Weighted clusters for the spin-1/2 XY model in a field on the stacked trellis lattice, J = (1, 1, 1, 1), Δ = 0, h = 1.2

Spins 1/2 sit on the infinite stacked trellis lattice (identical layers directly above each other). Its 3D cell has two sites (A1, A2), and A1(1,0,0) is A1 shifted by (1,0,0) cells. Each cell's seven bonds form four symmetry classes:
class 1, J₁ = 1: A1–A1(1,0,0), A2–A2(1,0,0) (in a layer, making chains)
class 2, J₂ = 1: A1–A2, A1–A2(1,0,0) (in a layer, making chains)
class 3, J₃ = 1: A1–A2(0,1,0) (in a layer, making dimers)
class 4, J₄ = 1: A1–A1(0,0,1), A2–A2(0,0,1) (between layers, making chains)
H = Σ J (SˣᵢSˣⱼ + SʸᵢSʸⱼ + Δ SᶻᵢSᶻⱼ) − h Σ Sᶻᵢ counts each bond once, with Δ = 0, h = 1.2 and ħ = 1. Bound the ground-state energy per site, e.

Bounds are rounded outwards (lower ones down, upper ones up). Gaps and percentages come from the printed numbers.

Let t₁, t₂, t₃, t₄ be the means of ⟨SˣSˣ + SʸSʸ⟩ over each class, z₁, z₂, z₃, z₄ those of ⟨SᶻSᶻ⟩ over each class and m that of ⟨Sᶻ⟩ over the sites. Then e = t₁ + t₂ + 0.5 t₃ + t₄ − 1.2 m. Let each bond take the field (6/35)|J| from each end. One bond splits by its total Sᶻ, with levels −0.5, 0.5, −6/35, 6/35. Term by term, e ≥ −(7/2) × 0.5 = −1.7500.

Any state bounds e from above. These repeat a unit along the given cell vectors, perhaps with commuting or disjoint gates on top, so that interval arithmetic can evaluate them on the infinite lattice.
optimized unit | repeated by | e ≤
22 unentangled spins | (2,−1,−1) (1,1,−1) (1,0,3) | −0.7747
four spins with 14 commuting gates exp(−iθSᶻSᶻ), one a bond, in local axes | (1,0,1) (1,0,−1) (0,1,0) | −0.7965
one 16-site cluster | (2,0,−2) (1,1,1) (1,−1,1) | −0.7867
one 16-site cluster joined by four 4-site gates | (3,−1,0) (1,1,0) (0,0,2) | −0.7968

For Anderson's cluster bound, spread one cell's total couplings, 2 for t₁, 2 for t₂, 1 for t₃, 2 for t₄, 0 for z₁, 0 for z₂, 0 for z₃, 0 for z₄ and −2.4 for m, over the matching terms in a cluster, to make an operator W. Averaged over its symmetry copies, ⟨W⟩ = 2e in the ground state, so e ≥ λ/2 for its lowest eigenvalue λ. The weights can be tuned, and other terms added with weights that cancel over equivalent places, since neither changes that average. These are five of 38 clusters tried with tuned weights, each the best trade-off of bound and simplicity in its size range, except IV, picked as a weaker contrast:
I, A1 with its seven neighbours: A1, A2(0,1,0), A2, A2(1,0,0), A1(1,0,0), A1(−1,0,0), A1(0,0,1), A1(0,0,−1)
II, A1 with its seven neighbours and two further sites: A1, A2(0,1,0), A2, A2(1,0,0), A1(1,0,0), A1(−1,0,0), A1(0,0,1), A1(0,0,−1), A2(0,1,1), A2(0,1,−1)
III, A1 with its seven neighbours and four further sites: A1, A2(0,1,0), A2, A2(1,0,0), A1(1,0,0), A1(−1,0,0), A1(0,0,1), A1(0,0,−1), A2(1,1,0), A2(−1,1,0), A2(0,1,1), A2(0,1,−1)
IV, a square with six of its 18 neighbours and two further sites: A1, A1(1,0,0), A1(1,0,1), A1(0,0,1), A2(1,0,0), A2(1,0,1), A2(0,1,0), A2(1,1,0), A2(0,1,1), A2(1,1,1), A1(0,1,0), A1(0,1,1)
V, a class-3 bond with its twelve neighbours: A1, A2(0,1,0), A1(1,0,0), A1(−1,0,0), A2(1,1,0), A2(−1,1,0), A2, A1(0,1,0), A2(1,0,0), A1(−1,1,0), A1(0,0,1), A1(0,0,−1), A2(0,1,1), A2(0,1,−1)

The table has certified lower bounds on e, with the number of free weights in brackets. The gap is from a row's best bound to the best trial state's energy, relative to that energy's magnitude, 0.7968.
cluster | sites | bonds by class | equal weights | tuned weights | added pair terms | added three-site terms | gap | seconds
I | 8 | 3+4+1+2 | −1.0131 | −0.8828 (8) | none free | −0.8815 (16) | 11% | 0.9
II | 10 | 3+4+3+4 | −0.9718 | −0.8692 (13) | −0.8651 (17) | −0.8644 (51) | 8.5% | 4
III | 12 | 5+4+5+4 | −0.9543 | −0.8608 (18) | −0.8586 (32) | −0.8560 (149) | 7.4% | 42
IV | 12 | 4+8+4+6 | −0.9217 | −0.8802 (3) | none free | −0.8799 (7) | 10% | 4
V | 14 | 6+8+5+4 | −0.9356 | −0.8572 (11) | −0.8567 (13) | not run | 7.5% | 13
On III, tuned weights close 59% of the gap from −0.9543, added pair terms 1.4% and added three-site terms 1.7%. The 10 sites of II beat the 12 of IV by 0.0155.

Number the sites of I from 1 to 8. Each row's terms share its weight evenly.
for | terms | equal weight | mean in a ground state of that W | tuned weight
t₁ | 1–5, 1–6 | 4/3 | −0.127 | 1.41
t₁ | 3–4 | 2/3 | −0.411 | 0.59
t₂ | 1–3, 1–4 | 1 | −0.013 | 1.31
t₂ | 3–6, 4–5 | 1 | −0.178 | 0.69
t₃ | 1–2 | 1 | −0.264 | 1
t₄ | 1–7, 1–8 | 2 | −0.264 | 2
z₁ | 1–5, 1–6 | 0 | −0.021 | 0.54
z₁ | 3–4 | 0 | −0.165 | −0.54
z₂ | 1–3, 1–4 | 0 | −0.003 | 0.2
z₂ | 3–6, 4–5 | 0 | −0.008 | −0.2
z₃ | 1–2 | 0 | −0.072 | 0
z₄ | 1–7, 1–8 | 0 | −0.072 | 0
m | 1 | −0.3 | −0.007 | −1.3
m | 2 | −0.3 | 0.363 | −0.23
m | 3, 4 | −0.6 | 0.085 | −0.05
m | 5, 6 | −0.6 | 0.374 | −0.36
m | 7, 8 | −0.6 | 0.363 | −0.46
Equal weights let m be −0.007 on site 1 but 0.374 on the equivalent site 5. Tuning gives these two terms the weights −1.3 and −0.18, and both means become 0.174 in a mixture of the tuned W's lowest states. For total Sᶻ = −1, 0, 1, 2, 3, W's lowest levels are −1.6572, −1.7648, −1.7660, −1.7653, −1.7381, and no other sector goes below the least of them. With these rounded weights, interval Cholesky factorization proves W ≥ −1.7661, so e ≥ −0.8831. The table's −0.8828 comes from a separate certificate, with the weights tuned to seven decimals.

The best lower bound is the table's entry for III with added three-site terms, whose certificate isn't printed. So −0.8560 ≤ e ≤ −0.7968, which is 0.0221 to 0.0813 below the unentangled state's −0.7747. Diagonalizing 16 sites with periods (2,0,−2) (1,1,1) (1,−1,1) gives an uncertified −0.8201.
uncertified mean | optimum of cluster III | best trial state | difference × coefficient in e
t₁ | −0.2211 | −0.2063 | 0.0148
t₂ | −0.0440 | −0.0127 | 0.0313
t₃ | −0.2227 | −0.2134 | 0.0047
t₄ | −0.2449 | −0.2145 | 0.0304
z₁ | 0.0061 | 0.0319 | 0.0000
z₂ | 0.0285 | 0.0418 | 0.0000
z₃ | 0.0114 | 0.0261 | 0.0000
z₄ | 0.0025 | 0.0260 | 0.0000
m | 0.1955 | 0.2139 | −0.0221
The last column adds up to 0.0591, which differs from cluster III's gap of 0.0592 owing to rounding.

Retuning cluster III, without added terms, at other values of h gives these bounds, beside some of its uncertified means:
h | e ≥ | m
0.45 | −0.7584 | 0.08
0.7 | −0.7821 | 0.11
0.95 | −0.8160 | 0.16
1.45 | −0.9151 | 0.24
1.7 | −0.9808 | 0.29
2.2 | −1.1406 | 0.38
Used as a trial state at another h, the original ground state has energy e + (−m)(h − 1.2), which can't be below that row's bound. Since e ≤ −0.7968, h = 2.2 gives m ≤ (−1.1406 + 0.7968)/(−1) ≤ 0.344 and h = 0.45 gives m ≥ (−0.7584 + 0.7968)/0.75 ≥ 0.051.